Bounds on the lowest ²A₂″ and ⁴E″ levels of three electrons on six charges 2/3 (centred trigonal bipyramid, R = 2.5 bohr)

Three electrons move in the continuum around fixed point charges: X(2) and X(3) are the poles of a trigonal bipyramid and X(4), X(5) and X(6) its equator, all at a distance R from X(1) at its centre, where R = 2.5. In atomic units Ĥ = h₁ + h₂ + h₃ + 1/r₁₂ + 1/r₁₃ + 1/r₂₃, with h = −∇²/2 − (2/3)/r_X(1) − (2/3)/r_X(2) − (2/3)/r_X(3) − (2/3)/r_X(4) − (2/3)/r_X(5) − (2/3)/r_X(6). Energies omit the Coulomb energy among the centres, 5·(4/9)/2.5 + 6·(4/9)/3.536 + 3·(4/9)/4.33 + (4/9)/5 ≈ 2.040. The point group is D3h, with X(1) at (0, 0, 0), X(2) at (0, 0, 2.50) and X(4) at (2.50, 0, 0) and the others placed by symmetry. In each of the sectors ²A₂″ (transforming like z) and ⁴E″ (transforming like xz), the levels are E₀ ≤ E₁ ≤ …, with each multiplet counted once. Enclose E₀.

Bounds are rounded outwards (lower ones and ρ down, upper ones up). Percentage gaps come from the printed numbers.

The simplest bound unites the centres. With the hydrogen-like g_A = −∇²/2 − 4/r_A, h = (1/6)g_X(1) + (1/6)g_X(2) + (1/6)g_X(3) + (1/6)g_X(4) + (1/6)g_X(5) + (1/6)g_X(6), so dropping the repulsion and filling each g's shells gives at least −18 for doublets (1s² 2s) and −12 for quartets (1s 2s 2p). The states of h below −0.4 are counted by the eigenvalues above 1 of its Birman–Schwinger kernel. Expanding that in 1224 Sturmians, with a bound on the rest, shows that eigenvalue number 27 is at most 0.957, so there are only 26: 6×a₁′ + 3×a₂″ + 5×e′ + 3×e″ + a₂′. Gaussian orbitals |i⟩ approximate those, and a₂″ + a₁′ + e′ + e″ more allow for correlation. Bounds on their residuals prove h ≥ Σ eᵢ|i⟩⟨i| − 0.4(1 − P), where P projects on all 32. These are the main ones used below, with their radius about the centre of charge, their mean inverse distance from each kind of centre (which shows where they sit) and their e:

orbital | √⟨r²⟩ | ⟨1/r_X(1)⟩ | ⟨1/r_X(2)⟩ | ⟨1/r_X(4)⟩ | e
1a₁′ | 1.88 | 0.81 | 0.40 | 0.40 | −1.5150
1a₂″ | 2.73 | 0.44 | 0.54 | 0.30 | −1.1378
1e′ | 2.77 | 0.43 | 0.30 | 0.45 | −1.1034
2a₁′ | 3.22 | 0.40 | 0.52 | 0.30 | −0.9017
2e′ | 3.6 | 0.33 | 0.26 | 0.33 | −0.7381
1e″ | 3.8 | 0.31 | 0.30 | 0.27 | −0.7090
2a₂″ | 5.1 | 0.27 | 0.27 | 0.21 | −0.5950
3e′ | 5.2 | 0.27 | 0.21 | 0.24 | −0.5817
3a₂″ | 4.4 | 0.27 | 0.32 | 0.25 | −0.5316

Without repulsion a configuration has its bare energy, the sum of its e. Bazley's projection restores part of the repulsion: by Cauchy–Schwarz, 1/r₁₂ is at least the operator that is (Q r₁₂ Q)⁻¹ on a set Q of orbital pairs and 0 elsewhere. One use of it is to split Ĥ into pairs, as half the sum of hᵢ + hⱼ + 2/rᵢⱼ. Each term is then above −2.073 (³A₂″) as a triplet and −2.227 (¹A₁′) as a singlet. That gives (3/4)(−2.073 − 2.227) ≥ −3.225 for doublets, which have on average 3/2 pairs of each kind, and (3/2)(−2.073) ≥ −3.110 for quartets, whose three pairs are all triplets. With the three projected repulsions kept together, a state with an electron outside P is only known to lie above the other two electrons' bound plus that electron's −0.4. That is a ceiling on the bounds, at −2.586 − 0.4 = −2.986 for doublets and −2.349 − 0.4 = −2.749 for quartets. With all pairs in Q, the sectors with the lowest bounds are:

sector | lowest configuration | bare | configurations | E₀ ≥
²A₂″ | (1a₁′)² 1a₂″ | −1.5150 − 1.5150 − 1.1378 = −4.1678 | 976 | −3.103
²E′ | (1a₁′)² 1e′ | −1.5150 − 1.5150 − 1.1034 = −4.1334 | 1848 | −3.077
²A₁′ | (1a₁′)² 2a₁′ | −1.5150 − 1.5150 − 0.9017 = −3.9317 | 1005 | ceiling
²E″ | 1a₁′ 1a₂″ 1e′ | −1.5150 − 1.1378 − 1.1034 = −3.7562 | 1792 | ceiling
²A₂′ | 1a₁′ (1e′)² | −1.5150 − 1.1034 − 1.1034 = −3.7218 | 839 | ceiling
⁴E″ | 1a₁′ 1a₂″ 1e′ | −1.5150 − 1.1378 − 1.1034 = −3.7562 | 832 | −2.884
⁴A₂′ | 1a₁′ (1e′)² | −1.5150 − 1.1034 − 1.1034 = −3.7218 | 417 | −2.867
⁴A₂″ | 1a₁′ 1a₂″ 2a₁′ | −1.5150 − 1.1378 − 0.9017 = −3.5545 | 428 | ceiling
⁴E′ | 1a₁′ 1e′ 2a₁′ | −1.5150 − 1.1034 − 0.9017 = −3.5201 | 818 | ceiling
⁴A₁′ | 1a₁′ 1e′ 2e′ | −1.5150 − 1.1034 − 0.7381 = −3.3565 | 407 | ceiling

The next bare energies in ²A₂″ are (1a₁′)² 2a₂″ at −3.6250, (1a₁′)² 3a₂″ at −3.5616 and 1a₁′ 1a₂″ 2a₁′ at −3.5545. The next bare energies in ⁴E″ are 1a₁′ 1a₂″ 2e′ at −3.3909, 1a₁′ 1e′ 1e″ at −3.3274 and 1a₁′ 1a₂″ 3e′ at −3.2345. With Q limited to pairs of the lowest orbitals (20 s in all), the ceiling and the first two levels' bounds are:

orbitals | ²A₂″ ceiling | E₀ ≥ | E₁ ≥ | ⁴E″ ceiling | E₀ ≥ | E₁ ≥
2 | −3.019 | −3.345 | −3.328 | −3.019 | −3.470 | −3.328
4 | −3.007 | −3.268 | −3.237 | −2.817 | −3.126 | −3.105
5 | −3.005 | −3.231 | −3.200 | −2.786 | −3.099 | −3.095
8 | −2.994 | −3.189 | −3.126 | −2.758 | −3.030 | −2.940
13 | −2.992 | −3.123 | −3.113 | −2.753 | −2.892 | −2.850
18 | −2.990 | −3.111 | ceiling | −2.752 | −2.890 | −2.784
26 | −2.990 | −3.109 | ceiling | −2.751 | −2.888 | ceiling
28 | −2.987 | −3.106 | ceiling | −2.750 | −2.887 | ceiling
32 | −2.986 | −3.103 | ceiling | −2.749 | −2.884 | ceiling

For a normalized ψ of K symmetrized correlated Gaussians, λ = ⟨Ĥ⟩ is an upper bound and r = (Ĥ − λ)ψ is the residual. If λ < ρ ≤ E₁, then (Ĥ − E₀)(Ĥ − ρ) ≥ 0, which gives Temple's E₀ ≥ λ − ‖r‖²/(ρ − λ). Even with half its kinetic energy, h is certified to stay above −1.83. So with T the electrons' kinetic energy and any s > 0, Ĥ + c ≥ (T + s)/2 for c = 5.49 + s/2. Dividing the product by Ĥ + c discounts the residual's short wavelengths, and gives the weighted bound E₀ ≥ λ − μ(ρ + c)/(ρ − λ) for a certified μ ≥ 2⟨r|(T + s)⁻¹|r⟩. Both norms are rounded up far enough to cover the rounding of λ.

²A₂″ has ρ = −2.986, s = 1 and c = 5.99:

K | λ | ‖r‖² | μ | Temple's bound | weighted bound | seconds
1 | −2.976 | 0.369 | 0.147 | no bound | no bound | 0.2
2 | −3.010 | 0.350 | 0.111 | −17.6 | −16.904 | 0.4
4 | −3.046 | 0.306 | 0.0638 | −8.15 | −6.241 | 1
8 | −3.070 | 0.196 | 0.0227 | −5.41 | −3.882 | 2.5
16 | −3.077 | 0.142 | 0.0105 | −4.64 | −3.424 | 8.5
32 | −3.081 | 0.0860 | 0.00358 | −3.987 | −3.195 | 28
64 | −3.0826 | 0.0468 | 0.00121 | −3.568 | −3.1203 | 100

In the last row ρ − λ = 0.0966, so the weighted bound subtracts 0.00121·3.004/0.0966 ≤ 0.0377.

⁴E″ has ρ = −2.749, s = 1 and c = 5.99:

K | λ | ‖r‖² | μ | Temple's bound | weighted bound | seconds
1 | −2.775 | 0.291 | 0.118 | −14.0 | −17.485 | 0.2
2 | −2.813 | 0.290 | 0.0856 | −7.35 | −7.148 | 0.3
4 | −2.847 | 0.247 | 0.0417 | −5.37 | −4.227 | 0.8
8 | −2.862 | 0.169 | 0.0185 | −4.36 | −3.393 | 2.3
16 | −2.869 | 0.113 | 0.00850 | −3.811 | −3.099 | 6.7
32 | −2.8726 | 0.0741 | 0.00277 | −3.473 | −2.9453 | 29
64 | −2.8736 | 0.0424 | 0.000957 | −3.214 | −2.8985 | 100

In the last row ρ − λ = 0.1246, so the weighted bound subtracts 0.000957·3.241/0.1246 ≤ 0.0249.

Here are the lower bounds together. In brackets is each one's gap to the best upper bound, relative to the ionization energy (the ion's ground energy, from a separate trial function, less this level's upper bound: −2.573 + 3.082 = 0.509 for ²A₂″) and the mean electron repulsion (0.806 for ⁴E″).

method | ²A₂″ | ⁴E″
united centres | −18 (2931%) | −12 (1132%)
bare | −4.1678 (213%) | −3.7562 (110%)
pairs | −3.225 (28%) | −3.110 (29%)
Bazley, 32 orbitals | −3.103 (4.0%) | −2.884 (1.3%)
Temple | −3.568 (95%) | −3.214 (42%)
weighted | −3.1203 (7.4%) | −2.8985 (3.1%)
E₀ ∈ | [−3.103, −3.0826] | [−2.884, −2.8736]

⁴E″ − ²A₂″ is in [0.1986, 0.2294], and the first row whose bound on ⁴E″ proves that order is "Bazley, 32 orbitals". Adding at most 2.040 for the centres puts ²A₂″ below −1.042, at least 0.375 below separated centres with one 1s electron on a charge 2/3, one 1s electron on another charge 2/3 and one 1s electron on another charge 2/3 (−2/9 − 2/9 − 2/9 = −2/3), which is not the only way to break up. Adding at most 2.040 for the centres puts ⁴E″ below −0.833, at least 0.166 below separated centres with one 1s electron on a charge 2/3, one 1s electron on another charge 2/3 and one 1s electron on another charge 2/3. The lowest doublet is ²A₂″, as the same methods give ²E′ ≥ −3.077 and at least −2.986 in every other sector. The lowest quartet is ⁴E″, as the same methods give ⁴A₂′ ≥ −2.867 and at least −2.749 in every other sector. The last trial functions have these means, which are not bounds (Σ runs over the electrons or their pairs, and equivalent centres are averaged):

state | kinetic energy | r₁₂ | Σ1/rᵢⱼ | Σ1/r_X(1) | Σ1/r_X(2) | Σ1/r_X(4)
²A₂″ | 0.895 | 3.84 | 0.935 | 1.644 | 1.276 | 1.058
⁴E″ | 1.053 | 4.19 | 0.806 | 1.442 | 1.194 | 1.090